The 5dδ level of BLi⁷⁺ at R = 1.5 bohr

An electron in ℝ³ has H = −½Δ − 5/r_A − 3/r_B in atomic units, with A and B fixed 1.5 apart. In ξ = (r_A+r_B)/1.5 and η = (r_B−r_A)/1.5, 5dδ has axial angular momentum m = 2, 2 nodes in ξ and no node in η. We enclose the 5dδ eigenvalue E.

Bounds are rounded outwards (lower ones down, upper ones up). Gaps and percentages come from the printed numbers, unless stated otherwise.

At R = 0 the level is the 5d state of charge 8, at −32/25. At large R, 5dδ becomes A's n = 5 parabolic state with n₁ = 2, n₂ = 0, at −1/2.

With E = −(8/9)p², 2r_Ar_B(H−E) splits into
X = −∂(ξ²−1)∂ + 4/(ξ²−1) + p²(ξ²−1) − 12ξ on ξ > 1 and Y = −∂(1−η²)∂ + 4/(1−η²) + p²(1−η²) − 3η on |η| < 1.
Let α be X's third eigenvalue, and β Y's lowest. Both grow with p, and they cancel at the p of 5dδ. So any p and λ with α ≥ λ ≥ −β prove E ≥ −(8/9)p², and the reverse inequalities prove the reverse.

For a lower bound take p = 1.13 and λ = −6.8, and put ν = 12/2p = 600/113 and x = 2.26(ξ−1). Expand in Laguerre functions, f = x e^(−x/2) Σ cₖLₖ⁽²⁾(x), whose squared norms go as the binomials C(k+2,2). X is the diagonal 4.52(k+3/2) − ν(ν−1) − 12, plus D†D with D = x d/dx + x/2 − 487/113, minus 4.52/(x+4.52). D†D is a sum of squares that link neighbouring k. The last term is −1 plus more squares, since f²x/(x+4.52) is the minimum of (f−d)² + xd²/4.52 over a second series d with coefficients dₖ. Dropping the squares that reach k ≥ 5 can only lower X + 6.8. It leaves a diagonal tail ≥ 0.296 and this form, exact in the proof and rounded here:
−22.30c₀² − 53.35c₁² − 79.58c₂² − 87.44c₃² − 63.35c₄² + (3.310c₀ + 3c₁)² + 3(2.310c₁ + 4c₂)² + 6(1.310c₂ + 5c₃)² + 10(0.3097c₃ + 6c₄)² + (c₀ − d₀)² + 3(c₁ − d₁)² + 6(c₂ − d₂)² + 10(c₃ − d₃)² + 15(c₄ − d₄)² + 0.6637(d₀ − d₁)² + 2.655(d₁ − d₂)² + 6.637(d₂ − d₃)² + 13.27(d₃ − d₄)².
Gaussian elimination, here and below on the exact form, gives the pivots 1.66 (d₀), −11.0 (c₀), 6.07 (d₁), −18.2 (c₁), 14.2 (d₂), 22.1 (c₂), 26.2 (d₃), 3.42 (c₃), 20.8 (d₄), 209 (c₄). Each negative one counts an eigenvalue under λ, and with 2 negative pivots, α ≥ −6.8.

On series Σ (2l+1)uₗPₗ⁽²⁾(η) of associated Legendre functions, Y − 6.8 has the form Σ C(l+2,4)[(2l+1)(l²+l−9.8)uₗ² + 3(l+3)(uₗ−uₗ₊₁)² + 1.2769(l+3)(l+4)(uₗ−uₗ₊₂)²/(2l+3)]. Dropping the squares that reach l ≥ 6 leaves a tail ≥ 32.2 and this symmetric 4×4 band matrix:
l | diagonal | to l+1 | to l+2 | pivot
2 | 1.472 | −15 | −5.472 | 1.47
3 | 211.8 | −90 | −29.79 | 59.0
4 | 1787 | −315 | – | 1407
5 | 8122 | – | – | 7999
With no negative pivot, β ≥ 6.8 and E ≥ −(8/9)(1.13)² ≥ −1.136.

For an upper bound keep every square, but set the coefficients with k ≥ 5 or l ≥ 6 to zero, which can only raise α and β. At p = 1.125, λ = −6.9 and ν = 16/3, X + 6.9 gives
−22.46c₀² − 53.88c₁² − 80.77c₂² − 89.61c₃² − 66.92c₄² + (3.333c₀ + 3c₁)² + 3(2.333c₁ + 4c₂)² + 6(1.333c₂ + 5c₃)² + 10(0.3333c₃ + 6c₄)² + 15(−0.6667c₄)² + (c₀ − d₀)² + 3(c₁ − d₁)² + 6(c₂ − d₂)² + 10(c₃ − d₃)² + 15(c₄ − d₄)² + 0.6667(d₀ − d₁)² + 2.667(d₁ − d₂)² + 6.667(d₂ − d₃)² + 13.33(d₃ − d₄)² + 23.33d₄²,
with pivots 1.67 (d₀), −11.0 (c₀), 6.08 (d₁), −18.3 (c₁), 14.3 (d₂), 22.0 (c₂), 26.2 (d₃), −1.53 (c₃), 46.4 (d₄), 550 (c₄), so α < −6.9. Y − 6.9 gives Σ C(l+2,4)[(2l+1)(l²+l−9.9)uₗ² + 3(l+3)(uₗ−uₗ₊₁)² + 1.265625(l+3)(l+4)(uₗ−uₗ₊₂)²/(2l+3)], which is about −10 at (u₂, u₃, u₄, u₅) = (11, 1, 0, 0). So β < 6.9 and E < −1.125.

Keeping N Laguerre and L Legendre terms, and tuning p, gives these bounds on E. The spreads are the distances between the two bounds on α, and on β, at the true p.
N | L | α spread | β spread | lower | upper | gap/(−E) | time
0 | 0 | – | – | −2.09 | none | – | 5 ms
4 | 2 | 4 | 1 | −1.32 | −1.12 | 18% | 7 ms
5 | 4 | 0.0007 | 0.0009 | −1.129831 | −1.129753 | 0.0069% | 7 ms
6 | 6 | 5×10⁻⁵ | 1×10⁻⁷ | −1.1297777 | −1.1297753 | 0.00021% | 7 ms
8 | 6 | 8×10⁻⁷ | 1×10⁻⁷ | −1.129776816 | −1.129776772 | 3.9×10⁻⁶% | 9 ms
The first row, with no squares, solves 14p + 6/p − 36/p² = 10. With long cuts but one whole group of squares omitted, the bound is −1.72 without D†D (52% too low), −1.28 without 3(1−η) (13% too low), −1.187 without p²(1−η²) (5.1% too low) and −1.152 without the differences of the dₖ (2.0% too low).

Uncertified, the eigenfunctions of X and Y for 5dδ have ⟨ξ⟩ = 3.480, ⟨ξ²⟩ = 18.15, ⟨η⟩ = 0.149 and ⟨η²⟩ = 0.161. So ⟨1/r_A⟩ = (4/3)(3.480 + 0.149)/(18.15 − 0.161) = 0.269, ⟨1/r_B⟩ = (4/3)(3.480 − 0.149)/(18.15 − 0.161) = 0.247. Their unrounded values give ⟨−½Δ⟩ = 0.956 and, by the virial theorem, dE/dR = 0.12.

Going through the components of 5d, cuts that reach a gap of 0.01% before rounding give:
level | ξ, η nodes | p | N | L | E
5dσ | 2, 2 | 1.3 | 5 | 7 | [−1.4840, −1.4838]
5dπ | 2, 1 | 1.2 | 5 | 6 | [−1.2549, −1.2548]
5dδ | 2, 0 | 1.1 | 5 | 4 | [−1.1299, −1.1297]
This proves 5dσ < 5dπ < 5dδ.